Diamagnetism and the Landau bound combined

(a) A particle in the plane has H = Π² + V, where Π = p − A and ħ = 2m = 1. The field curl A is B = 6r, and V = r⁴/2 + 3r². Enclose its lowest energy E₀ over all angular momenta.
(b) As in (a), with V = 3r⁴ + 3r².

Bounds are rounded outwards (lower ones down, upper ones up). Gaps and percentages come from the rounded numbers as printed.

(a) As [Π₁, Π₂] = iB, Π² − B is a square. By the diamagnetic inequality also Π² ≥ div W − W² for any radial field W, with div W = W′ + W/r. Mixing them in shares θ and 1 − θ gives H ≥ U = V + θB + (1 − θ)(div W − W²).

θ = 1 has U = r⁴/2 + 3r² + 6r, and so E₀ ≥ 0.

θ = 0 with W = r²/5 + 9r/5 has
  U = r⁴/2 + 3r² + (−r⁴/25 − 18r³/25 − 81r²/25 + 3r/5 + 18/5) = 23r⁴/50 − 18r³/25 − 6r²/25 + 3r/5 + 18/5
  U − 18/5 = 23r⁴/50 − 18r³/25 − 6r²/25 + 3r/5 = r(r − 4/3)²(23r/50 + 1229/4575) + (363/1525)r(r − 71/99)² ≥ 0
so E₀ ≥ 18/5 = 3.6.

θ = 1/3 with W = 5r/2 + 1/6 has
  U = r⁴/2 + 3r² + (1/3)·6r + (2/3)(−25r²/4 − 5r/6 + 179/36 + 1/(6r)) = r⁴/2 − 7r²/6 + 13r/9 + 179/54 + 1/(9r)
  r(U − 3443/864) = r⁵/2 − 7r³/6 + 13r²/9 − 193r/288 + 1/9 = (r − 1/2)²[(r − 1/2)²(r/2 + 1) + r/12 + 1/6] + (1/9)(r − 1/4)² ≥ 0
so E₀ ≥ 3443/864 > 3.98.

Upper bound. Take A azimuthal, of size 2r². Radial states see the potential 9r⁴/2 + 3r². The state ψ = e^(−ar²/2) has ⟨rⁿ⁺²⟩/⟨rⁿ⟩ = (n + 2)/(2a), and kinetic energy a. So ⟨H⟩ = a + 9/a² + 3/a, which has a minimum near a = 3.00, and a = 3 gives E₀ ≤ 3 + 1 + 1 = 5.

So 3.98 ≤ E₀ ≤ 5.00, a gap of 27% of ⟨Π²⟩ (3.84). Numerically (uncertified) E₀ ≈ 4.967. On the same scale the lower bounds 0.00, 3.60 and 3.98 miss it by 129%, 36% and 26%, and the upper by 0.86%.

(b) θ = 1 has U = 3r⁴ + 3r² + 6r, and so E₀ ≥ 0.

θ = 0 with W = r²/2 + 9r/4 has
  U = 3r⁴ + 3r² + (−r⁴/4 − 9r³/4 − 81r²/16 + 3r/2 + 9/2) = 11r⁴/4 − 9r³/4 − 33r²/16 + 3r/2 + 9/2
  U − 17/4 = 11r⁴/4 − 9r³/4 − 33r²/16 + 3r/2 + 1/4 = (r − 7/8)²(11r²/4 + 41r/16 + 81/256) + 47r/512 + 127/16384 ≥ 0
so E₀ ≥ 17/4 = 4.25.

θ = 1/3 with W = 10r/3 has
  U = 3r⁴ + 3r² + (1/3)·6r + (2/3)(20/3 − 100r²/9) = 3r⁴ − 119r²/27 + 2r + 40/9
  U − 1247/288 = 3r⁴ − 119r²/27 + 2r + 11/96 = (r − 3/4)²(3r² + 9r/2 + 23/432) + (65/108)(r − 3/8)² ≥ 0
so E₀ ≥ 1247/288 > 4.32.

Upper bound. Take A azimuthal, of size 2r². Radial states see the potential 7r⁴ + 3r². The state ψ = e^(−ar²/2) has ⟨rⁿ⁺²⟩/⟨rⁿ⟩ = (n + 2)/(2a), and kinetic energy a. So ⟨H⟩ = a + 14/a² + 3/a, which has a minimum near a = 3.36, and a = 7/2 gives E₀ ≤ 7/2 + 8/7 + 6/7 = 11/2 = 5.5.

So 4.32 ≤ E₀ ≤ 5.50, a gap of 29% of ⟨Π²⟩ (4.02). Numerically (uncertified) E₀ ≈ 5.449. On the same scale the lower bounds 0.00, 4.25 and 4.32 miss it by 136%, 30% and 28%, and the upper by 1.3%.